Counting the levels of ClNa²⁷⁺ under −128/9 at R = 1.5

An electron in ℝ³ has H = −½Δ − 17/r_A − 11/r_B in atomic units, with A and B fixed 1.5 apart. How many states, not counting spin, lie below E = −128/9?

Intervals for energies are rounded outwards (lower ends down, upper ends up). The percentage comes from the printed numbers.

The united atom, of charge 28, has n < 21/4 there, or 1 + 4 + 9 + 16 + 25 = 55 states. The classical phase space holds 36.1. None of this is a proof.

With ξ = (r_A+r_B)/1.5, η = (r_B−r_A)/1.5 and axial angular momentum ±m, 2r_Ar_B(H + 128/9) splits into
X = −∂(ξ²−1)∂ + m²/(ξ²−1) + 16(ξ²−1) − 42ξ and Y = −∂(1−η²)∂ + m²/(1−η²) + 16(1−η²) − 9η.
Its positive prefactor keeps the number of negative directions, so each pair of eigenvalues with αᵢ + βⱼ < 0 is one level under −128/9, whose united-atom name has l = j+m and n = i+l+1. On Laguerre and Legendre series X and Y are diagonal plus squares. Dropping all squares gives αᵢ ≥ 8(2i+m+1) − m²/4 − 64.3125 and βⱼ ≥ l(l+1) − 9. Keeping the squares among the first N and L coefficients raises these floors, and setting the other coefficients to zero gives ceilings. That brackets the number of levels at each m:
N | L | m=0 | m=1 | m=2 | m=3 | m≥4 | states | time
0 | 0 | 0–26 | 0–18 | 0–11 | 0–6 | 0–4 | 0–104 | 1 ms
2 | 3 | 6–23 | 5–15 | 3–8 | 1–3 | 0 | 24–75 | 10 ms
3 | 5 | 10–17 | 7–10 | 4 | 1 | 0 | 34–47 | 10 ms
4 | 7 | 14 | 7 | 4 | 1 | 0 | 38 | 20 ms

Here are the eigenvalues, each certified to a unit in its last place, and the last β with which each α has a negative sum. All of them grow with m, so the first empty m ends the list.
m = 0: α = −40.13, −29.82, −14.82, 3.61, …; β = −0.88, 12.93, 14.57, 21.52, 28.71, 38.51, 50.37, …. −40.13 pairs up to 38.51 (1sσ to 6hσ); −29.82 pairs up to 28.71 (2sσ to 6gσ); −14.82 pairs up to 14.57 (3sσ to 5dσ).
m = 1: α = −36.8, −23.4, −6.5, …; β = 7.3, 17.7, 21.3, 29.1, 38.7, …. −36.8 pairs up to 29.1 (2pπ to 5gπ); −23.4 pairs up to 21.3 (3pπ to 5fπ).
m = 2: α = −32.7, −17.1, 1.6, …; β = 15.5, 23.6, 29.9, 39.4, …. −32.7 pairs up to 29.9 (3dδ to 5gδ); −17.1 pairs up to 15.5 (4dδ).
m = 3: α = −28.3, −10.6, …; β = 23.9, 31.7, …. −28.3 pairs up to 23.9 (4fφ).
m = 4: α = −23.5, …; β = 33.2, …. No sum is negative.
That makes exactly 14 + 2×(7 + 4 + 1) = 38 states.

Compared with the united atom, 6hσ and 6gσ have sunk below −128/9 while 4sσ, 4pπ, 5sσ, 5pσ, 5pπ, 5dπ, 5dδ, 5fδ, 5fφ, 5gφ and 5gγ have risen above −128/9. The last level in is 5dσ, in [−14.313, −14.312], and the first out is 4pπ, in [−13.988, −13.987]. Phase space was 5.0% too low.

At R = 0.75, X's last terms become 4(ξ²−1) − 21ξ, and Y's 4(1−η²) − 4.5η.
m = 0: α = −26.9, −20.1, −12.6, −2.2, 10.5, …; β = −0.4, 5.2, 8.3, 14.2, 22.1, 32.1, …. −26.9 pairs up to 22.1 (1sσ to 5gσ); −20.1 pairs up to 14.2 (2sσ to 5fσ); −12.6 pairs up to 8.3 (3sσ to 5dσ); −2.2 pairs up to −0.4 (4sσ).
m = 1: α = −26.5, −18.0, −8.4, 3.4, …; β = 3.9, 8.7, 14.3, 22.2, 32.1, …. −26.5 pairs up to 22.2 (2pπ to 5gπ); −18.0 pairs up to 14.3 (3pπ to 5fπ); −8.4 pairs up to 3.9 (4pπ).
m = 2: α = −25.6, −15.5, −4.3, …; β = 8.8, 14.7, 22.5, 32.3, …. −25.6 pairs up to 22.5 (3dδ to 5gδ); −15.5 pairs up to 14.7 (4dδ, 5fδ).
m = 3: α = −24.3, −12.9, …; β = 15.2, 22.9, 32.6, …. −24.3 pairs up to 22.9 (4fφ, 5gφ).
m = 4: α = −22.7, …; β = 23.4, …. No sum is negative.
That makes exactly 13 + 2×(8 + 5 + 2) = 43 states. From R = 1.5, the list gains 4pπ, 4sσ, 5gφ and 5fδ but loses 6hσ and 6gσ.

At R = 3, X's last terms become 64(ξ²−1) − 84ξ, and Y's 64(1−η²) − 18η.
m = 0: α = −73.0, −47.5, −17.2, 16.9, …; β = −1.9, 28.3, 31.7, 53.1, 55.8, 68.8, 77.6, …. −73.0 pairs up to 68.8 (1sσ to 6hσ); −47.5 pairs up to 31.7 (2sσ to 4dσ); −17.2 pairs up to −1.9 (3sσ).
m = 1: α = −61.5, −33.4, −1.1, …; β = 14.3, 42.1, 45.2, 62.6, …. −61.5 pairs up to 45.2 (2pπ to 4fπ); −33.4 pairs up to 14.3 (3pπ).
m = 2: α = −49.7, −19.3, …; β = 30.4, 55.6, …. −49.7 pairs up to 30.4 (3dδ).
m = 3: α = −37.7, …; β = 46.6, …. No sum is negative.
That makes exactly 10 + 2×(4 + 1) = 20 states. From R = 1.5, the list loses 4fφ, 4fδ, 4dδ, 4dπ, 4pσ, 5gδ, 5gπ, 5fπ, 5fσ, 5dσ and 6gσ.